The best order of 7 unequal ions in a linear harmonic trap

7 classical particles move on the x axis: 6 of kind A (charge q = 1, trap energy 0.5x² + 0.1x) and 1 of kind B (charge q = 4, trap energy 2x² − 0.4x). A pair at distance r adds qq′/r. Find the order in the ground state, and enclose its energy E₀.

Bounds, including the cost of other orders, are rounded outwards (lower ones down, upper ones up), and the closest rival's energy down and its slack up. Percentages come from the printed bounds.

In a fixed order each pair energy is convex in x′ − x, so it lies above its tangent at trial positions, a constant force qq′/r². The particles then decouple. With G the net force on one from the others and the linear term, minimizing kx²/2 − Gx, where k = q, gives E ≥ E_trial − Σ (kx − G)²/(2k) for that whole order. Take AAAABAA at −2.76, −1.95, −1.26, −0.59, 0.52, 1.72, 2.55. For each later particle, a row gives the distance, the pair energy and the force on that particle.
A₁ | 0.81, 1.2346, 1.5242 | 1.5, 0.6667, 0.4444 | 2.17, 0.4608, 0.2124 | 3.28, 1.2195, 0.3718 | 4.48, 0.2232, 0.0498 | 5.31, 0.1883, 0.0355
A₂ | 0.69, 1.4493, 2.1004 | 1.36, 0.7353, 0.5407 | 2.47, 1.6194, 0.6556 | 3.67, 0.2725, 0.0742 | 4.5, 0.2222, 0.0494
A₃ | 0.67, 1.4925, 2.2277 | 1.78, 2.2472, 1.2625 | 2.98, 0.3356, 0.1126 | 3.81, 0.2625, 0.0689
A₄ | 1.11, 3.6036, 3.2465 | 2.31, 0.4329, 0.1874 | 3.14, 0.3185, 0.1014
B₅ | 1.2, 3.3333, 2.7778 | 2.03, 1.9704, 0.9707
A₆ | 0.83, 1.2048, 1.4516
particle | G | kx | slack
A₁ | −2.7381 | −2.76 | 0.00024
A₂ | −1.9961 | −1.95 | 0.0011
A₃ | −1.2269 | −1.26 | 0.00055
A₄ | −0.6545 | −0.59 | 0.0021
B₅ | 2.1879 | 2.08 | 0.0015
A₆ | 1.6502 | 1.72 | 0.0024
A₇ | 2.5775 | 2.55 | 0.00038
The rows' pair energies sum to 3.9931 + 4.2987 + 4.3378 + 4.355 + 5.3037 + 1.2048, and the trap adds 11.5122. The minimum for AAAABAA is therefore in [34.9970, 35.0054].

trial for AAAABAA | lower | upper | gap/E₀
equal spacing 0.9 from −3, matched to the equilibrium | 25 | 37 | 34%
equilibrium rounded to 0.1 | 34.85 | 35.03 | 0.51%
equilibrium rounded to 0.01 | 34.9970 | 35.0054 | 0.024%
equilibrium rounded to 0.001 | 35.004693 | 35.004706 | 3.7×10⁻⁵%

The closest rival, AAAAABA, taken at −2.8, −2.01, −1.33, −0.69, −0.05, 1.06, 2.44, has the unbalanced forces −0.0268, 0.0405, 0.033, −0.0197, −0.0135, 0.0054, −0.019, so it can't go below its energy less its slack, 35.0506 − 0.0022 = 35.0484. Certifying all 7 orders at their equilibria, in interval arithmetic, took under 0.01 s.
rank | order | spacings | E, at least
1 | AAAABAA | 0.81, 0.69, 0.67, 1.12, 1.19, 0.84 | 35.004704
2 | AAAAABA | 0.80, 0.68, 0.64, 0.64, 1.11, 1.38 | 35.0504
3 | AAABAAA | 0.82, 0.73, 1.16, 1.11, 0.71, 0.81 | 35.273
4 | AAAAAAB | 0.79, 0.67, 0.62, 0.61, 0.63, 1.13 | 35.491
5 | AABAAAA | 0.86, 1.24, 1.06, 0.65, 0.68, 0.79 | 35.840
6 | ABAAAAA | 1.43, 1.05, 0.62, 0.62, 0.67, 0.78 | 36.73
7 | BAAAAAA | 1.06, 0.61, 0.59, 0.61, 0.66, 0.78 | 38.05
The first equilibrium's energy is at most 35.004705. So 35.004704 ≤ E₀ ≤ 35.004705, and the ground state is AAAABAA. Any other order costs at least 0.045 more, about 0.13% of E₀.